Anticommuting sets for the transverse-field Ising model on a graph of six sites and ten bonds

Each site has a spin ½ with Pauli matrices X, Y, Z, and a string is a product of these. Enclose the lowest eigenvalue E₀ of
  (a) H = 3Z₁Z₂ − Z₁Z₃ − Z₁Z₄ − Z₂Z₄ − Z₂Z₅ + 3Z₃Z₄ − 3Z₃Z₅ − Z₃Z₆ + 3Z₄Z₅ − Z₅Z₆ − 2X₁ − 2X₂ − 2X₃ − 4X₄ − 2X₅ − 2X₆
  (b) H = Z₁Z₂ + 2Z₁Z₃ + 2Z₁Z₄ + 2Z₂Z₄ + 2Z₂Z₅ + 3Z₃Z₄ + 2Z₃Z₅ + 2Z₃Z₆ + 3Z₄Z₅ + 2Z₅Z₆ − 5X₁ − 5X₂ − 5X₃ − X₄ − 5X₅ − 3X₆

Bounds are rounded outwards (lower ones down, upper ones up). Percentages come from the rounded numbers as printed.

(a) Giving each term its own lowest eigenvalue, E₀ ≥ −32. These terms anticommute:
  Z₁Z₂ with X₁, X₂
  Z₁Z₃ with X₁, X₃
  Z₁Z₄ with X₁, X₄
  Z₂Z₄ with X₂, X₄
  Z₂Z₅ with X₂, X₅
  Z₃Z₄ with X₃, X₄
  Z₃Z₅ with X₃, X₅
  Z₃Z₆ with X₃, X₆
  Z₄Z₅ with X₄, X₅
  Z₅Z₆ with X₅, X₆
A sum Σ aP of mutually anticommuting strings squares to Σ a², so it is at least −√(Σ a²). Splitting the terms into such groups,
  −2X₁ + 3Z₁Z₂ ≥ −√(4 + 9) = −√13
  −2X₂ − Z₂Z₄ ≥ −√(4 + 1) = −√5
  −2X₃ + 3Z₃Z₄ ≥ −√(4 + 9) = −√13
  −4X₄ + 3Z₄Z₅ ≥ −√(16 + 9) = −5
  −2X₅ − 3Z₃Z₅ ≥ −√(4 + 9) = −√13
  −2X₆ − Z₃Z₆ ≥ −√(4 + 1) = −√5
  −Z₁Z₃ − Z₁Z₄ − Z₂Z₅ − Z₅Z₆ ≥ −4 (term by term)
and E₀ ≥ −9 − 2√5 − 3√13 ≥ −24.2888.

Putting a = ⟨P⟩ gives Σ⟨P⟩² ≤ 1 on any such set. These inequalities can be added with weights, even where the sets overlap. The weighted sets
  3 × {Z₁Z₂, X₁}
  3 × {Z₁Z₂, X₂}
  2 × {Z₁Z₃, X₁}
  2 × {Z₁Z₄, X₄}
  2 × {Z₂Z₄, X₂}
  3 × {Z₃Z₄, X₃}
  3 × {Z₃Z₄, X₄}
  1 × {Z₂Z₅, X₂}
  1 × {Z₂Z₅, X₅}
  2 × {Z₃Z₅, X₃}
  4 × {Z₃Z₅, X₅}
  6 × {Z₄Z₅, X₄}
  2 × {Z₃Z₆, X₆}
  2 × {Z₅Z₆, X₆}
add up to 6⟨Z₁Z₂⟩² + 2⟨Z₁Z₃⟩² + 2⟨Z₁Z₄⟩² + 2⟨Z₂Z₄⟩² + 2⟨Z₂Z₅⟩² + 6⟨Z₃Z₄⟩² + 6⟨Z₃Z₅⟩² + 2⟨Z₃Z₆⟩² + 6⟨Z₄Z₅⟩² + 2⟨Z₅Z₆⟩² + 5⟨X₁⟩² + 6⟨X₂⟩² + 5⟨X₃⟩² + 11⟨X₄⟩² + 5⟨X₅⟩² + 4⟨X₆⟩² ≤ 36. By Cauchy–Schwarz, with each squared coupling divided by its coefficient in that sum,
  ⟨H⟩² ≤ 36·(9/6 + 1/2 + 1/2 + 1/2 + 1/2 + 9/6 + 9/6 + 1/2 + 9/6 + 1/2 + 4/5 + 4/6 + 4/5 + 16/11 + 4/5 + 4/4) = 28752/55,
so E₀ ≥ −22.8641.

For an upper bound, take these blocks side by side (unnormalized, with Z = 1 on ↑):
  |↑↑⟩ + 2|↑↓⟩ + 2|↓↑⟩ + |↓↓⟩ on sites 1 and 2, with ⟨X₁⟩ = ⟨X₂⟩ = 4/5, ⟨Z₁⟩ = ⟨Z₂⟩ = 0, ⟨Z₁Z₂⟩ = −3/5
  |↑↓⟩ + |↓↑⟩ + 6|↓↓⟩ on sites 3 and 5, with ⟨X₃⟩ = ⟨X₅⟩ = 6/19, ⟨Z₃⟩ = ⟨Z₅⟩ = −18/19, ⟨Z₃Z₅⟩ = 17/19
  3|↑⟩ + |↓⟩ on site 4, with ⟨X₄⟩ = 3/5, ⟨Z₄⟩ = 4/5
  |↑⟩ + 2|↓⟩ on site 6, with ⟨X₆⟩ = 4/5, ⟨Z₆⟩ = −3/5
A term's mean is the product of its parts' means in the blocks. This gives ⟨H⟩ = 3·(−3/5) + 3·(−18/19)·(4/5) − 3·(17/19) − (−18/19)·(−3/5) + 3·(4/5)·(−18/19) − (−18/19)·(−3/5) − 2·(4/5) − 2·(4/5) − 2·(6/19) − 4·(3/5) − 2·(6/19) − 2·(4/5) = −354/19 ≤ −18.6315.

Hence −22.8641 ≤ E₀ ≤ −18.6315, a gap of 23% of the trial energy's depth below the spectrum's mean (at 0). Numerically (uncertified) E₀ ≈ −19.1010, so the lower bound has 89% of the slack. In the numerical ground state the sets have Σ⟨P⟩² ≈ 1.00, 1.00, 0.64, 0.42, 0.64, 0.75, 0.93, 0.64, 0.24, 0.91, 0.91, 0.93, 0.96, 0.96. Equality in the bound would need, among other things, ⟨Z₁Z₄⟩ ≈ 0.79, ⟨Z₂Z₄⟩ ≈ 0.79 and ⟨Z₁Z₃⟩ ≈ 0.79, where that state has 0.005, 0.005 and 0.04.

(b) Term by term, E₀ ≥ −45. Grouping the terms,
  −5X₁ + 2Z₁Z₃ ≥ −√(25 + 4) = −√29
  −5X₂ + 2Z₂Z₄ ≥ −√(25 + 4) = −√29
  −5X₃ + 3Z₃Z₄ ≥ −√(25 + 9) = −√34
  −X₄ + 2Z₁Z₄ ≥ −√(1 + 4) = −√5
  −5X₅ + 3Z₄Z₅ ≥ −√(25 + 9) = −√34
  −3X₆ + 2Z₃Z₆ ≥ −√(9 + 4) = −√13
  Z₁Z₂ + 2Z₂Z₅ + 2Z₃Z₅ + 2Z₅Z₆ ≥ −7 (term by term)
and E₀ ≥ −7 − √5 − √13 − 2√29 − 2√34 ≥ −35.2739.

The weighted sets
  1 × {Z₁Z₂, X₁}
  2 × {Z₁Z₃, X₁}
  2 × {Z₁Z₄, X₁}
  2 × {Z₂Z₄, X₂}
  3 × {Z₃Z₄, X₃}
  2 × {Z₂Z₅, X₂}
  1 × {Z₃Z₅, X₃}
  1 × {Z₃Z₅, X₅}
  1 × {Z₄Z₅, X₄}
  2 × {Z₄Z₅, X₅}
  2 × {Z₃Z₆, X₆}
  1 × {Z₅Z₆, X₅}
  1 × {Z₅Z₆, X₆}
add up to ⟨Z₁Z₂⟩² + 2⟨Z₁Z₃⟩² + 2⟨Z₁Z₄⟩² + 2⟨Z₂Z₄⟩² + 2⟨Z₂Z₅⟩² + 3⟨Z₃Z₄⟩² + 2⟨Z₃Z₅⟩² + 2⟨Z₃Z₆⟩² + 3⟨Z₄Z₅⟩² + 2⟨Z₅Z₆⟩² + 5⟨X₁⟩² + 4⟨X₂⟩² + 4⟨X₃⟩² + ⟨X₄⟩² + 4⟨X₅⟩² + 3⟨X₆⟩² ≤ 21. By Cauchy–Schwarz,
  ⟨H⟩² ≤ 21·(1 + 4/2 + 4/2 + 4/2 + 4/2 + 9/3 + 4/2 + 4/2 + 9/3 + 4/2 + 25/5 + 25/4 + 25/4 + 1 + 25/4 + 9/3) = 4095/4,
so E₀ ≥ −3√455/2 ≥ −31.9961.

For an upper bound, start from the state with X₁ = X₂ = X₃ = X₄ = X₅ = X₆ = 1. With c = cos θ and s = sin θ, U = exp(iθG/2) has U†PU = cP + i·sPG if P anticommutes with G. Apply U in turn for
  G = Y₃Z₄, c₁ = 15/17, s₁ = −8/17
  G = Z₄Y₅, c₂ = 12/13, s₂ = −5/13
  G = Z₃Y₆, c₃ = 24/25, s₃ = −7/25
  G = Z₅Y₆, c₄ = 24/25, s₄ = −7/25
Only products of the fixed strings have nonzero means in the starting state, so ⟨Z₁Z₂⟩ = ⟨Z₁Z₃⟩ = ⟨Z₁Z₄⟩ = ⟨Z₂Z₄⟩ = ⟨Z₂Z₅⟩ = 0, ⟨Z₃Z₄⟩ = s₁ = −8/17, ⟨Z₃Z₅⟩ = s₁s₂ = 40/221, ⟨Z₃Z₆⟩ = s₃c₄ + s₁s₂c₃s₄ = −43848/138125, ⟨Z₄Z₅⟩ = s₂ = −5/13, ⟨Z₅Z₆⟩ = s₁s₂s₃c₄ + c₃s₄ = −43848/138125, ⟨X₁⟩ = ⟨X₂⟩ = 1, ⟨X₃⟩ = c₁c₃ = 72/85, ⟨X₄⟩ = c₁c₂ = 180/221, ⟨X₅⟩ = c₂c₄ = 288/325, ⟨X₆⟩ = c₃c₄ − s₁s₂s₃s₄ = 125336/138125. This gives ⟨H⟩ = 3·(−8/17) + 2·(40/221) + 2·(−43848/138125) + 3·(−5/13) + 2·(−43848/138125) − 5 − 5 − 5·(72/85) − 180/221 − 5·(288/325) − 3·(125336/138125) ≤ −25.6761.

Hence −31.9961 ≤ E₀ ≤ −25.6761, a gap of 25% of the trial energy's depth below the spectrum's mean (at 0). Numerically E₀ ≈ −26.3874, so the lower bound has 89% of the slack. In the ground state the sets have Σ⟨P⟩² ≈ 0.94, 0.94, 0.96, 0.96, 0.92, 0.94, 0.81, 0.81, 0.77, 0.92, 0.90, 0.87, 0.90. Equality in the bound would need, among other things, ⟨Z₃Z₅⟩ ≈ −0.66, ⟨Z₁Z₃⟩ ≈ −0.66 and ⟨Z₂Z₅⟩ ≈ −0.66, where that state has 0.03, −0.10 and −0.10.